Is there a complete gap above band 1 of a square lattice with plane group p4mm?

An atom in the infinite continuum has H = −∇² + V with

V = −0.6 (cos x + cos y) − 0.8 cos x cos y − 0.3 (cos 2x + cos 2y) − 0.3 (cos 2x cos y + cos x cos 2y).

Lengths are in units of a/2π and energies of (2πħ/a)²/2m, for a square of side a. Reciprocal vectors G = (h, j) have integer entries, and |G|² = h² + j². Bound Δ = min E₂(k) − max E₁(k), over the whole Brillouin zone of the primitive cell.

Bounds are rounded outwards (lower ones down, upper ones up), and squared distances are rounded up. Percentages and bounds on Δ come from the printed numbers, unless marked “before rounding” or “by slope”.

Term by term, V ≥ v = −(0.6×2 + 0.8×1 + 0.3×2 + 0.3×2) = −3.2. Treated as separate oscillators (uncertified), the wells give Δ ≈ 1.4.

well at (in units of π) | per primitive cell | V | curvatures κ | quanta √(2κ) | lowest level
(0, 0) | 1 | −3.20 | 4.10, 4.10 | 2.86, 2.86 | −0.34
(0, 1) | 2 | 0.20 | 0.100, 0.700 | 0.447, 1.18 | 1.01

Symmetry and time reversal leave 1/8 of the zone, a triangle with corners Γ = (0, 0), X = (1/2, 0) and M = (1/2, 1/2), where |k|² ≤ 1/2. Plane waves up to a cutoff give upper bounds. On the rest H(k) ≥ d(G) = (|G| − |k|max)² − 3.2. If every d exceeds 0.8, subtracting Σ V|G⟩⟨G|V/(d − 0.8) over them (Schur) gives a lower matrix, whose levels below 0.8 are lower bounds at every k. Where a coarse search puts the edges, the two matrices give:

G² up to | waves | least d | E₁ at M | E₂ at X
2 | 9 | (√4 − 0.707)² − 3.2 ≈ −1.5 | ≤ −0.52, no lower bound | ≤ 0.52, no lower bound
5 | 21 | (√8 − 0.707)² − 3.2 ≈ 1.3 | [−1.20, −0.78] | [0.35, 0.47]
13 | 45 | (√16 − 0.707)² − 3.2 ≈ 7.6 | [−0.8340, −0.8312] | [0.45191, 0.45268]
29 | 97 | (√32 − 0.707)² − 3.2 ≈ 21.3 | [−0.83284, −0.83283] | [0.45220, 0.45221]

With 97 waves, the symmetry points and corners show that Δ ≤ 0.46 + 0.84 = 1.3:

k | levels for V = 0 | E₁ | E₂
Γ | 0, 1 (×4) | [−0.86, −0.85] | [0.70, 0.71]
X | 1/4 (×2) | [−0.85, −0.84] | [0.45, 0.46]
M | 1/2 (×4) | [−0.84, −0.83] | [0.57, 0.58]

In between, use that H(k) − |k|² is affine in k. Cut the domain into six cells and freeze the lowest state of each centre. Its energy is at least E₁ and convex in k, so the corners prove E₁ ≤ −0.80:

corners | top Ritz value there
Γ, (1/4, 0), (1/4, 1/4) | −0.82, −0.83, −0.81
(1/4, 0), (3/8, 1/8), (1/4, 1/4) | −0.83, −0.83, −0.82
(1/4, 0), X, (3/8, 1/8) | −0.83, −0.82, −0.83
(1/4, 1/4), X, (1/2, 1/4) | −0.80, −0.81, −0.82
(1/4, 1/4), (1/2, 1/4), (3/8, 3/8) | −0.82, −0.82, −0.82
(3/8, 3/8), (1/2, 1/4), M | −0.82, −0.82, −0.81

For E₂, cut the domain afresh, and in each cell add to the lower matrix a large multiple of the projector on the centre's lowest state. That has rank one, so the least eigenvalue μ is still at most E₂. For any point c, μ − |k − c|² is concave in k, so its least value at the corners bounds the whole cell. With rounded entries this gives E₂ ≥ 0.43:

corners | μ there | c | squared distance to c | least difference
Γ, (1/4, 0), (1/4, 1/4) | 0.70, 0.54, 0.53 | (0.25, 0.15) | 0.09, 0.03, 0.01 | 0.51
(1/4, 0), (3/8, 0), (3/8, 1/8) | 0.54, 0.47, 0.48 | (0.38, 0.02) | 0.02, 0.01, 0.02 | 0.46
(1/4, 0), (3/8, 1/8), (1/4, 1/4) | 0.54, 0.48, 0.55 | (3/8, 1/8) | 0.04, 0, 0.04 | 0.48
(1/4, 1/4), X, (1/2, 1/4) | 0.54, 0.44, 0.49 | (0.48, 0.02) | 0.11, 0.01, 0.06 | 0.43
(1/4, 1/4), (1/2, 1/4), M | 0.53, 0.49, 0.54 | (0.46, 0.27) | 0.05, 0.01, 0.06 | 0.48
(3/8, 0), X, (3/8, 1/8) | 0.47, 0.44, 0.48 | X | 0.02, 0, 0.04 | 0.44

Conversely, E₁ ≥ −0.832836 at M and E₂ ≤ 0.452205 at X, so Δ ≤ 1.285041. The slack is the distance to that, as a share of its size. Now bisect the worst cell repeatedly, each half keeping its parent's bound if that is better. Here the corner values and distances aren't rounded. For comparison, the last column uses only that √(E + 3.2) has slope at most 1 in k, with at least as many cells.

cells | max E₁ ≤ | min E₂ ≥ | Δ ≥ | slack | time | Δ ≥, by slope
1 + 1 | −0.68 | 0.38 | 1.06 | 18% | 8 ms | −1.23
6 + 6 | −0.809 | 0.445 | 1.254 | 2.4% | 59 ms | 0.09
24 + 24 | −0.8303 | 0.4521 | 1.2824 | 0.21% | 0.2 s | 0.73
100 + 24 | −0.832832 | 0.452190 | 1.285022 | 0.0015% | 0.5 s | 1.04

So 1.285022 ≤ Δ ≤ 1.285041, and the gap is complete. Before rounding, the cutoff's uncertainty in the two levels behind the upper bound makes up 18% of this interval. Discarding the cells whose bounds rule them out puts the maximum within 0.0083 of M and the minimum within 0.016 of X, up to symmetry, so the gap is indirect. The oscillator estimate is about 1.1 times the gap.

The same proof at other depths gives:

V scaled by | max E₁ | min E₂ | Δ
0.25 | [0.26, 0.27] | [0.32, 0.33] | [0.05, 0.07]
0.5 | [−0.05, −0.04] | [0.38, 0.39] | [0.42, 0.44]
0.75 | [−0.42, −0.41] | [0.42, 0.43] | [0.83, 0.85]
1 | [−0.832836, −0.832832] | [0.452190, 0.452205] | [1.285022, 1.285041]